Anticommuting sets for an Ising model with transverse fields on some sites on a triangle with a tail

Each site has a spin ½ with Pauli matrices X, Y, Z, and a string is a product of these. Enclose the lowest eigenvalue E₀ of
  (a) H = 3Z₁Z₂ + Z₁Z₃ + Z₂Z₃ + 2Z₃Z₄ − 3X₁
  (b) H = Z₁Z₂ + Z₁Z₃ + Z₂Z₃ + Z₃Z₄ − X₁ − 2X₂
  (c) H = Z₁Z₂ + Z₁Z₃ + Z₂Z₃ + Z₃Z₄ − X₁ − 2X₃ − 2X₄

Bounds are rounded outwards (lower ones down, upper ones up). Percentages come from the rounded numbers as printed.

(a) Giving each term its own lowest eigenvalue, E₀ ≥ −10. These terms anticommute:
  Z₁Z₂ with X₁
  Z₁Z₃ with X₁
A sum Σ aP of mutually anticommuting strings squares to Σ a², so it is at least −√(Σ a²). Splitting the terms into such groups,
  −3X₁ + 3Z₁Z₂ ≥ −√(9 + 9) = −3√2
  Z₁Z₃ + Z₂Z₃ + 2Z₃Z₄ ≥ −4 (term by term)
and E₀ ≥ −4 − 3√2 ≥ −8.2427.

Putting a = ⟨P⟩ gives Σ⟨P⟩² ≤ 1 on any such set. These inequalities can be added with weights, even where the sets overlap. The weighted sets
  11 × {Z₁Z₂, X₁}
  4 × {Z₁Z₃, X₁}
  3 × {Z₂Z₃}
  6 × {Z₃Z₄}
add up to 11⟨Z₁Z₂⟩² + 4⟨Z₁Z₃⟩² + 3⟨Z₂Z₃⟩² + 6⟨Z₃Z₄⟩² + 15⟨X₁⟩² ≤ 24. By Cauchy–Schwarz, with each squared coupling divided by its coefficient in that sum,
  ⟨H⟩² ≤ 24·(9/11 + 1/4 + 1/3 + 4/6 + 9/15) = 3522/55,
so E₀ ≥ −8.0023.

For an upper bound, take these blocks side by side (unnormalized, with Z = 1 on ↑):
  2|↑↓⟩ + |↓↓⟩ on sites 1 and 2, with ⟨X₁⟩ = 4/5, ⟨Z₁⟩ = 3/5, ⟨Z₂⟩ = −1, ⟨Z₁Z₂⟩ = −3/5
  |↑↓⟩ on sites 3 and 4, with ⟨Z₃⟩ = 1, ⟨Z₃Z₄⟩ = −1
A term's mean is the product of its parts' means in the blocks. This gives ⟨H⟩ = 3·(−3/5) + 3/5 − 1 + 2·(−1) − 3·(4/5) = −33/5 = −6.6.

Hence −8.0023 ≤ E₀ ≤ −6.6, a gap of 21% of the trial energy's depth below the spectrum's mean (at 0). Numerically (uncertified) E₀ ≈ −6.6056, so the lower bound has over 99% of the slack.

(b) Term by term, E₀ ≥ −7. These terms anticommute:
  Z₁Z₂ with X₁, X₂
  Z₁Z₃ with X₁
  Z₂Z₃ with X₂
Grouping the terms,
  −X₁ + Z₁Z₂ ≥ −√(1 + 1) = −√2
  −2X₂ + Z₂Z₃ ≥ −√(4 + 1) = −√5
  Z₁Z₃ + Z₃Z₄ ≥ −2 (term by term)
and E₀ ≥ −2 − √2 − √5 ≥ −5.6503.

The weighted sets
  3 × {Z₁Z₂, X₂}
  3 × {Z₁Z₃, X₁}
  3 × {Z₂Z₃, X₂}
  2 × {Z₃Z₄}
add up to 3⟨Z₁Z₂⟩² + 3⟨Z₁Z₃⟩² + 3⟨Z₂Z₃⟩² + 2⟨Z₃Z₄⟩² + 3⟨X₁⟩² + 6⟨X₂⟩² ≤ 11. By Cauchy–Schwarz,
  ⟨H⟩² ≤ 11·(1/3 + 1/3 + 1/3 + 1/2 + 1/3 + 4/6) = 55/2,
so E₀ ≥ −√110/2 ≥ −5.2441.

For an upper bound, take these blocks side by side:
  |↑↑⟩ + 2|↑↓⟩ + 3|↓↑⟩ + 3|↓↓⟩ on sites 1 and 2, with ⟨X₁⟩ = 18/23, ⟨Z₁⟩ = −13/23, ⟨X₂⟩ = 22/23, ⟨Z₂⟩ = ⟨Z₁Z₂⟩ = −3/23
  |↑↓⟩ on sites 3 and 4, with ⟨Z₃⟩ = 1, ⟨Z₃Z₄⟩ = −1
This gives ⟨H⟩ = −3/23 − 13/23 − 3/23 − 1 − 18/23 − 2·(22/23) = −104/23 ≤ −4.5217.

Hence −5.2441 ≤ E₀ ≤ −4.5217, a gap of 16% of the trial energy's depth below the spectrum's mean (at 0). Numerically E₀ ≈ −4.5280, so the lower bound has over 99% of the slack.

(c) Term by term, E₀ ≥ −9. These terms anticommute:
  Z₁Z₂ with X₁
  Z₁Z₃ with X₁, X₃
  Z₂Z₃ with X₃
  Z₃Z₄ with X₃, X₄
Grouping the terms,
  −X₁ + Z₁Z₂ ≥ −√(1 + 1) = −√2
  −2X₃ + Z₁Z₃ ≥ −√(4 + 1) = −√5
  −2X₄ + Z₃Z₄ ≥ −√(4 + 1) = −√5
  Z₂Z₃ ≥ −1
and E₀ ≥ −1 − √2 − 2√5 ≥ −6.8864.

The weighted sets
  2 × {Z₁Z₂, X₁}
  2 × {Z₁Z₃, X₃}
  2 × {Z₂Z₃, X₃}
  3 × {Z₃Z₄, X₄}
add up to 2⟨Z₁Z₂⟩² + 2⟨Z₁Z₃⟩² + 2⟨Z₂Z₃⟩² + 3⟨Z₃Z₄⟩² + 2⟨X₁⟩² + 4⟨X₃⟩² + 3⟨X₄⟩² ≤ 9. By Cauchy–Schwarz,
  ⟨H⟩² ≤ 9·(1/2 + 1/2 + 1/2 + 1/3 + 1/2 + 4/4 + 4/3) = 42,
so E₀ ≥ −√42 ≥ −6.4808.

For an upper bound, take these blocks side by side:
  2|↑↑↑⟩ + 2|↑↑↓⟩ + 5|↑↓↑⟩ + 3|↑↓↓⟩ + 5|↓↑↑⟩ + 6|↓↑↓⟩ + 7|↓↓↑⟩ + 5|↓↓↓⟩ on sites 1, 3 and 4, with ⟨X₁⟩ = 48/59, ⟨Z₁⟩ = −31/59, ⟨X₃⟩ = 54/59, ⟨Z₃⟩ = −13/59, ⟨X₄⟩ = 56/59, ⟨Z₁Z₃⟩ = −13/177, ⟨Z₃Z₄⟩ = −17/59
  |↑⟩ on site 2, with ⟨Z₂⟩ = 1
This gives ⟨H⟩ = −31/59 − 13/177 − 13/59 − 17/59 − 48/59 − 2·(54/59) − 2·(56/59) = −1000/177 ≤ −5.6497.

Hence −6.4808 ≤ E₀ ≤ −5.6497, a gap of 15% of the trial energy's depth below the spectrum's mean (at 0). Numerically E₀ ≈ −5.6579, so the lower bound has over 99% of the slack.